Rabi-coupled bosons on the zigzag chain at filling 1/2

Each site of the infinite zigzag chain (short bonds join i to i + 1, and long bonds i to i + 2) holds any number of bosons a and b, with n = n_a + n_b. A site has 2 short bonds and 2 long bonds.
H = −Σ_short K_ij − ½ Σ_long K_ij + Σ u_i, with K_ij = a_i†a_j + b_i†b_j + h.c. and u = 6n_a(n_a − 1) + 6n_b(n_b − 1) + 36n_a n_b − (a†b + b†a).
Bound e, the lowest energy per site at mean density ⟨n⟩ = 1/2.

Bounds and percentage ranges are rounded outwards (lower ends down, upper ends up). Gaps and other percentages come from the printed numbers.

Anderson's bound writes H as a sum of overlapping cluster Hamiltonians h, each at least its lowest level. Single bonds need no chemical potential here. Each h conserves N = Σ n, so small N can be diagonalized (levels at or near the minimum are rounded down, to certified floors). For the tail of large N, h is bounded by a sum of one-site floors, since ±K_ij ≤ n_i + n_j, and minimizing over the composition, with a†b + b†a ≤ n, gives u ≥ 6n² − 7n.
A short bond has h = −K₁₂ + (1/3)(u₁ + u₂). On |b, b⟩, |a, b⟩, |a, a⟩, |b², 0⟩, |ab, 0⟩, |a², 0⟩ (symmetrized) it is [0, −(1/3)√2, 0, −2, 0, 0; −(1/3)√2, 0, −(1/3)√2, 0, −2, 0; 0, −(1/3)√2, 0, 0, 0, −2; −2, 0, 0, 4, −(1/3)√2, 0; 0, −2, 0, −(1/3)√2, 12, −(1/3)√2; 0, 0, −2, 0, −(1/3)√2, 4]. For N = 0…2 the lowest levels are 0, −1.3334, −1.275. For whole n the floor is 2n² − (10/3)n ≥ 3n − 14/3 on each end, so h ≥ 3N − 28/3, which is at least −0.3334 from N = 3 on.
A long bond has 1/2 times the h of a short bond.
So e ≥ −1.3334 − 0.6667 ≥ −2.001.

For the star of bonds around a site, let h be 0.53u + 0.86n at the centre, plus the mean of 0.31u + 0.54n − K over its 2 short neighbours, plus the mean of 0.16u + 0.25n − 0.5K over its 2 long neighbours. For N = 0…7 the lowest levels are 0, −0.584, −0.7378, −0.736, −0.581, −0.011, 1.067, 2.295. For whole n the floor is 3.18n² − 4.35n ≥ n − 2.17 on the centre, 0.93n² − 1.315n ≥ n − 1.385 on each of 2 tips and 0.48n² − 0.685n ≥ n − 1.45 on each of 2 tips, so h ≥ N − 7.84, which is at least 0.16 from N = 8 on. The stars add up to H with u replaced by u + 1.65n, so e ≥ −0.825 − 0.7378 ≥ −1.563.

Trial states bound e from above. The best Gutzwiller product of one-site states that was found has probabilities P(0), P(1), … ≈ 0.507, 0.486, 0.007, <0.001, … with |⟨a⟩| = 0.41 and |⟨b⟩| = 0.41. From its unrounded amplitudes, on-site energy −0.381 and hopping −0.991 give e ≤ −1.372. Products of clusters of 2 sites, holding 1/2 of the short bonds, give −1.399. Matrix-product states of bond dimension 2, 4, 8 and 12 give −1.473, −1.488, −1.491 and −1.491.

In the table, a cluster's bonds first have equal weights within a class, each with its share of its ends. Then each u, n and bond gets its own weight. The chemical potential is optimized for every entry. Sectors up to the listed N are certified one by one, on symmetric states, which hold the lowest level by Perron–Frobenius. A star's rim is the bonds among its tips. Gaps from the reweighted bounds to −1.491 are relative to T = 1.10, the size of the hopping energy in the matrix-product state.
clusters | sites | N ≤ | states in the largest sector | e ≥ (equal) | e ≥ (reweighted) | gap | seconds
bonds | 2, 2 | 18 | 670 | −2.001 | −2.001 | 46% | 0.6
pairs of adjacent bonds of one class | 3, 3 | 5 | 136 | −1.665 | −1.665 | 16% | 0.2
triangles | 3 | 5 | 136 | −1.633 | −1.633 | 13% | 0.08
two triangles on one bond | 4 | 6 | 868 | −1.634 | −1.627 | 12% | 0.3
stars | 5 | 8 | 7462 | −1.563 | −1.563 | 6.5% | 1
stars with their rims | 5 | 8 | 12246 | −1.559 | −1.553 | 5.6% | 2
6 consecutive sites | 6 | 9 | 83980 | −1.567 | −1.551 | 5.5% | 35

Once averaged over the lattice's symmetries, a state has the same ⟨n⟩, ⟨u⟩ and ⟨K⟩ throughout each class, and reweighting exploits that. The optimum of the equally weighted 6 consecutive sites has these uncertified averages:
part | averages | its best share of the class's u or K
α: 2 sites of degree 2 | ⟨n⟩ = 0.50, ⟨u⟩ = −0.412 | 0.10
β: 2 sites of degree 3 | ⟨n⟩ = 0.50, ⟨u⟩ = −0.400 | 0.30
γ: 2 sites of degree 4 | ⟨n⟩ = 0.50, ⟨u⟩ = −0.390 | 0.60
2 short bonds α–β | ⟨K⟩ = 0.86 | 0.12
2 long bonds α–γ | ⟨K⟩ = 0.75 | 0.46
2 short bonds β–γ | ⟨K⟩ = 0.76 | 0.50
2 long bonds β–γ | ⟨K⟩ = 0.71 | 0.54
1 short bond γ–γ | ⟨K⟩ = 0.77 | 0.38
After reweighting, ⟨u⟩ = −0.393 on sites, ⟨K⟩ = 0.79 on short bonds and ⟨K⟩ = 0.74 on long bonds. Leaving the weights of n, of u or of the bonds unoptimized gives −1.557, −1.558 or −1.566. With all weights free, also making equivalent sites agree on every P(n) up to n = 4 adds nothing visible. At the reweighted optimum (−1.551) the 6-site cluster has N = 3, and P(n) ≈ 0.507, 0.487, 0.006, <0.001, … on a site of degree 4, against 0.507, 0.487, 0.006, <0.001, … in the matrix-product state. Thus −1.551 ≤ e ≤ −1.491, and the Gutzwiller bound is too high by 10% to 17% of T.

With the hopping scaled by s, using reweighted stars with their rims:
s | e ≥ | Gutzwiller e ≤
1/4 | −0.740 | −0.695
1/2 | −0.997 | −0.905
3/4 | −1.269 | −1.131
5/4 | −1.849 | −1.626
3/2 | −2.155 | −1.893
2 | −2.791 | −2.458
As e is concave in s, the true hopping energy at s = 1 is at least (−2.791 + 1.491)/1 = −1.3 and at most (−1.491 + 0.74)/0.75 < −1.001.